Bound states of a network with two attractive vertices and two leads

The wires are AB, AC, AE, BE of length 1; AD, BC, DE of length 2; DF of length 3. Half-infinite leads start at B and C. A continuous ψ has the energy ∫ψ′² + Σαψ(vertex)², with α = −1 at C; α = −1/2 at D; α = 0 at B, E and F; α = 1 at A. Count the levels λ = −κ² below the continuum, and bound them.

Bounds on λ and κ are rounded outwards (lower ones down, upper ones up), and for the supersolution κ coth κℓ is rounded down and κ/sinh κℓ up. Percentages and factors come from the printed bounds, and are rounded up.

For given vertex values, named after the vertices, the least energy is approached with ψ linear on the wires and nearly constant on the leads:

9A²/2 + 5B²/2 + C²/2 + 5D²/6 + 5E²/2 + F²/3 − 2AB − 2AC − AD − 2AE − BC − 2BE − DE − 2DF/3
= (1/3)(F − D)² + (1/2)(C − 2A − B)² + 2(B − A − E/2)² + (1/2)(A − D − 4E)² − 6(E + 5D/12)² + (25/24)D².

With one negative square, there is exactly one negative level.

Cutting every wire at its midpoint lowers all levels, and forcing ψ = 0 at a vertex's neighbours raises the lowest. Either way, each attractive vertex is left at the centre of a star, whose κ solves one equation.

vertex | cut star | pinned star
C | κ[1 + tanh(κ/2) + tanh(κ)] = 1, κ ≤ 0.562 | unbound: Σ1/ℓ = 3/2 ≥ 1
D | κ[2 tanh(κ) + tanh(3κ/2)] = 1/2, κ ≤ 0.393 | unbound: Σ1/ℓ = 4/3 ≥ 1/2

So λ₁ ≥ −0.316. No pinned star binds, though the network does.

For given vertex values, the least energy plus κ²∫ψ² is a quadratic form. Its matrix Q has the diagonal α + κ×(leads) + Σκ coth κℓ and the off-diagonals −κ/sinh κℓ. At κ = 0.25, (κ coth κℓ, κ/sinh κℓ) is (1.020, 0.990) for ℓ = 1; (0.540, 0.480) for ℓ = 2; (0.393, 0.305) for ℓ = 3. Rounded down and applied to (27, 28, 50, 36, 28, 28), Q gives

A: 4.600×27 − 0.990×(28 + 50 + 28) − 0.480×36 = 1.98
B: 2.830×28 − 0.990×(27 + 28) − 0.480×50 = 0.79
C: 0.810×50 − 0.990×27 − 0.480×28 = 0.33
D: 0.973×36 − 0.480×(27 + 28) − 0.305×28 = 0.088
E: 2.580×28 − 0.990×(27 + 28) − 0.480×36 = 0.51
F: 0.393×28 − 0.305×36 = 0.024

Such a positive vector with no negative row (a supersolution) makes Q positive semidefinite, so λ₁ ≥ −0.0625. In general Q has one negative pivot for each level below −κ². Take the pivots from A to F.

At κ = 0.237 they are 4.59, 2.60, 0.393, 0.863, 0.302, 0.0014, and at 0.236 the negative one is F's −0.011, so −0.05617 ≤ λ₁ ≤ −0.05569.

Against that upper bound, κ² of the deepest cut star overstates the binding energy by at most a factor of 5.7, and the supersolution, with κ set just above the numerical ground state's, overstates it by at most 13%.

With R the inverse of the zero-energy form's matrix, changing one α by −1/Rᵥᵥ makes that form singular, and a level passes through zero.

vertex | α | Rᵥᵥ | the count becomes
A | 1 | −6/25 | 0 for α ≥ 31/6 ≈ 5.17
B | 0 | −7/50 | 0 for α ≥ 50/7 ≈ 7.14
C | −1 | −43/50 | 0 for α ≥ 7/43 ≈ 0.163
D | −1/2 | 24/25 | 2 for α < −37/24 ≈ −1.54
E | 0 | 0 | 1 for every α
F | 0 | 99/25 | 2 for α < −25/99 ≈ −0.253